The lowest P° level of three bosons on a centre of charge 18: Temple's bound with correlated Gaussians

Three identical spinless bosons of unit mass and charge −1 move around a fixed charge Z = 18. In the continuum and in atomic units, H = Σᵢ(pᵢ²/2 − 18/rᵢ) + Σᵢ<ⱼ 1/rᵢⱼ. The sector P° has L = 1 and odd parity, with multiplets at E₁ ≤ E₂ ≤ …. Enclose E₁.

Bounds and ranges are rounded outwards (lower ends down, upper ends up), with c and η rounded up, and ρ − U and ρ − E₁ down. The tables' gaps and shares come from the printed numbers.

Without repulsion P° begins with 1s²2p at −364.5; 1s²3p at −342. With hydrogenic orbitals of charge ζ, the repulsion in 1s²2p P° is, in Slater integrals, F⁰(1s,1s) + 2F⁰(1s,2p) + 2G¹(1s,2p)/3 = (5/8 + 118/243 + 224/6561)ζ ≤ 1.1448ζ. So E₁ ≤ (9/8)(ζ² − 36ζ) + 1.1448ζ, or −344.184 at ζ = 17.49. Temple's inequality needs a proved ρ ≤ E₂ above the trial energy U, and −342 already qualifies. Bazley's inequality 1/r₁₂ ≥ P(P r₁₂ P)⁻¹P gives solvable Hamiltonians below H, where P projects on pairs from a set of hydrogenic and compact Slater-type orbitals. All omitted orbitals of each l are lowered to the first of them (marked ≥) and feel no repulsion, so the lowest state that uses one is infinitely degenerate, and caps every bound.
orbitals | states | cap (core + omitted orbitals) | E₁ ≥ | E₂ ≥
no repulsion | – | – | −364.5 | −342
1s, 2p–3p | 8 | S + ≥4p at −325.86 | −348.88 | −330.66
1s, 2p–4p + 5 compact | 130 | S + ≥5p at −319.78 | −345.57 | −327.83
1s, 2p–4p + 25 compact | 2829 | S + ≥5p at −319.54 | −344.86 | −327.30
1s, 2p–6p, 3d + 25 compact | 4022 | S + ≥7p at −316.37 | −344.86 | −327.26
We take ρ = −327.26.

Let ψ be a normalized sum of Gaussians exp(−Σ aᵢⱼ rᵢ·rⱼ) times one component of a vector u, with u linear in the rᵢ, projected on P°. Put U = ⟨H⟩, R = (H − U)ψ and σ = ‖R‖. No spectrum lies between E₁ and ρ, so ⟨(H − E₁)(H − ρ)⟩ ≥ 0, which is Temple's E₁ ≥ U − σ²/(ρ − U). Gaussians lack cusps, so it can pay to discount R at high momenta. Inserting a weight 1/(H + c) > 0 replaces σ² by (ρ + c)⟨R,(H + c)⁻¹R⟩. Split H into kinetic and potential energy, T + V. In this sector H ≥ −344.86, so a dilation gives 0.82T + V ≥ −344.86/0.82. Hence H + c ≥ 0.18(T + 40) for c = 428 ≥ 0.18 × 40 + 344.86/0.82. As (ρ + c)/0.18 ≤ 560, the weighted bound is E₁ ≥ U − 560η/(ρ − U), for any η ≥ ⟨R,(T + 40)⁻¹R⟩. In ball arithmetic, with gaps relative to a binding energy of about 31.7:
Gaussians | U | ρ − U | σ² | Temple | η | weighted | its gap | seconds
1 | −312.84 | not positive | 62400 | no bound | 30.7 | no bound | – | 0.02
5 | −342.37 | 15.1 | 34100 | −2601 | 2.08 | −419.6 | 244% | 0.2
20 | −344.596 | 17.3 | 8640 | −845 | 0.0494 | −346.20 | 5.1% | 1.1
60 | −344.6468 | 17.3 | 1910 | −456 | 0.00124 | −344.6870 | 0.13% | 3.1
150 | −344.647892 | 17.3 | 314 | −362.8 | 3.74×10⁻⁵ | −344.64911 | 0.0038% | 11
350 | −344.647910 | 17.3 | 117 | −351.42 | 1.76×10⁻⁵ | −344.648480 | 0.0018% | 39

To get η, use 1/(T + 40) ≤ 2.61 Σ t·exp(−tT) over t = 0.01, 0.001, …. For three of the bases, here is ⟨R,exp(−tT)R⟩ with its rounded share of the sum. At all smaller t it's replaced by σ².
t | five Gaussians | 60 Gaussians | 350 Gaussians
0.01 | 14.7 (19%) | 0.00353 (7.5%) | 2.28×10⁻⁵ (3.4%)
0.001 | 245 (31%) | 0.102 (22%) | 0.00231 (34%)
10⁻⁴ | 2300 (29%) | 1.39 (29%) | 0.0249 (37%)
10⁻⁵ | 13400 (17%) | 9.78 (21%) | 0.109 (16%)
10⁻⁶ | – | 48.9 (10%) | 0.348 (5.2%)
10⁻⁷ | – | 271 (5.7%) | 0.989 (1.5%)
10⁻⁸ | – | – | 2.97 (0.44%)
the rest | 34100 (4.8%) | 1910 (4.5%) | 117 (1.9%)

The last bound loses 560 × 1.76×10⁻⁵/17.3 = 5.70×10⁻⁴, where Temple's loses 117/17.3 = 6.76. Down the ladder the residual's effective kinetic energy σ²/η runs 2000, 16000, 170000, 1.5×10⁶, 8.4×10⁶, 6.6×10⁶, against ⟨T⟩ ≈ 345. The earlier U lie 1.0, 1.1, 1.1, 0.90 and 0.48 times their η above the last U, whereas the bound has to allow for an error of 32.4η. The weighted bound first beats the comparison's −344.86 at 60 Gaussians. Choosing the share of T and c afresh, the last gap would be 0.0095% with ρ = −342, 0.0022% with ρ = −330.66, 0.0018% with ρ = −327.83, 0.0018% with ρ = −327.30 and 0.0018% if ρ reached −327.06, a separate upper bound on E₂.

Thus −344.648480 ≤ E₁ ≤ −344.647910, with the lower bound from the weighted column at 350 Gaussians. The P° continuum starts at the lowest S level of two bosons, which a separate calculation puts in [−312.90723, −312.90718]. So E₁ is bound by 31.74068 to 31.74130. By Eckart, at most (U − E₁)/(ρ − E₁) ≤ 5.70×10⁻⁴/17.3 ≤ 3.3×10⁻⁵ of ψ's weight is in other levels. Uncertified, ψ has ⟨rᵢ⟩ = 0.1618, ⟨rᵢⱼ⟩ = 0.2563, ⟨1/rᵢ⟩ = 13.119 and ⟨1/rᵢⱼ⟩ = 6.369, so ⟨V⟩ = −54 × 13.119 + 3 × 6.369 ≈ −689.3.

The same method at other charges:
Z | ρ without repulsion | ρ with Bazley's | Gaussians | U | η | weighted
4 | −16.889 | −13.900 | 350 | −14.14647699 | 8.97×10⁻⁷ | −14.1465591
6 | −38 | −33.34 | 350 | −34.3696089 | 2.34×10⁻⁶ | −34.369728
10 | −105.56 | −97.54 | 350 | −101.8000596 | 4.67×10⁻⁶ | −101.800267